Local energies of the spin-1 Ising–Heisenberg bond-alternating chain with biquadratic exchange

Each cell n ∈ ℤ has spins aₙ and bₙ of length 1 (ħ = 1), and

H = Σₙ [aₙ·bₙ + 1.5 bᶻₙaᶻₙ₊₁ − (aₙ·bₙ)²].

Bound the ground-state energy per cell, e, by Barta's inequality with Jastrow functions.

Bounds are rounded outwards (lower ones down, upper ones and ⟨H⟩ up). Gaps come from the printed bounds.

Turning every aₙ by π about z leaves no positive off-diagonal element. The ground state is then nonnegative, so for any ψ > 0, e is an average of the local energy Hψ/ψ per cell over configurations, and at least its minimum. For spins of length s and z component m, put ψ = φ Π √binomial(2s, s + m). A step from m to m ± 1 then contributes s ∓ m in place of a square root. A pattern lists the sites in the order a₁, b₁, a₂, … and repeats. In patterns, +, 0 and − are m = 1, 0 and −1.

For φ = 1 the local energy is 1.5 on ++, −2 on +0, −9.5 on +−, −4 on 00, −6 on +−00 and −6.5 on +−−+, and a search of all patterns finds nothing lower than −9.5.

For φ = Πₙ u^((aᶻₙ)² + (bᶻₙ)²), lowering aᶻₙ and raising bᶻₙ multiplies φ by u^(−2aᶻₙ + 2bᶻₙ + 2); lowering aᶻₙ twice and raising bᶻₙ twice, by 1 (with the values before the move).

pattern | local energy | at u = 8/5
++ | 1.5 | 1.5000
+0 | −2 | −2.0000
+− | −5.5 − 4u⁻² | −7.0625
00 | −2 − 2u² | −7.1200
+−00 | −3 − 2u⁻² − u² | −6.3413

Each piece of the local energy depends on at most two consecutive spins, so a configuration is a path through overlapping words, and the lowest is a cycle. The table shows a few, including the lowest from a search of them all, the pattern 00, so e ≥ −7.12.

For φ = Πₙ u^((aᶻₙ)² + (bᶻₙ)²) v^(aᶻₙbᶻₙ) w^(bᶻₙaᶻₙ₊₁), lowering aᶻₙ and raising bᶻₙ multiplies φ by u^(−2aᶻₙ + 2bᶻₙ + 2) v^(aᶻₙ − bᶻₙ − 1) w^(−bᶻₙ₋₁ + aᶻₙ₊₁); lowering aᶻₙ twice and raising bᶻₙ twice, by w^(−2bᶻₙ₋₁ + 2aᶻₙ₊₁).

pattern | local energy | at u = 9/7, v = 7/9, w = 5/6
++ | 1.5 | 1.5000
+0 | −1 − w | −1.8333
+− | −4.5 − 4u⁻²vw² − w⁴ | −6.28922
00 | −2 − 2u²v⁻¹ | −6.2507
+−−+ | −1.5 − 4u⁻²vw⁻² − w⁻⁴ | −6.2837

With words of four spins, the search finds no cycle below the pattern +−, so e ≥ −6.2893.

A matrix-product state of bond dimension 16 gives e ≤ −6.135. Each row below optimizes one factor for every product of z components of its type and of even degree. Distances count places in the order above. The factors printed above were simplified, so a row of the same type can do better. A gap is the distance to −6.135 as a fraction of that bound's depth below the infinite-temperature energy of −4/3.

products | factors | e ≥ | gap | some lowest patterns | ⟨H⟩ in ψ | time
one site | 2 | −7.077 | 20% | 00, −+ | −2.811 | 0.01 s
pairs, distance ≤ 1 | 4 | −6.278 | 3.0% | 00, −+, +−−+ | −3.706 | 0.02 s
pairs, distance ≤ 2 | 6 | −6.278 | 3.0% | 00, −+, +−−+ | −3.650 | 0.02 s
pairs, distance ≤ 3 | 8 | −6.186 | 1.1% | 00, −+, +−+−−+ | −3.616 | 0.1 s
degree ≤ 4, distance ≤ 1 | 6 | −6.256 | 2.5% | 00, −+, +−00 | −3.677 | 0.02 s
degree ≤ 4, distance ≤ 2 | 16 | −6.256 | 2.5% | 00, −+, +−00 | −3.645 | 0.03 s

So local energies and that state give −6.186 ≤ e ≤ −6.135. The lower bound comes from the optimized factors of the row “pairs, distance ≤ 3”, by a separate certificate that is not printed. For comparison, locally translation-invariant density matrices on six spins give e ≥ −6.168 (1 s), a gap of 0.033, which is 1.5 times narrower than the 0.051 of local energies. Altogether, with those density matrices, −6.168 ≤ e ≤ −6.135.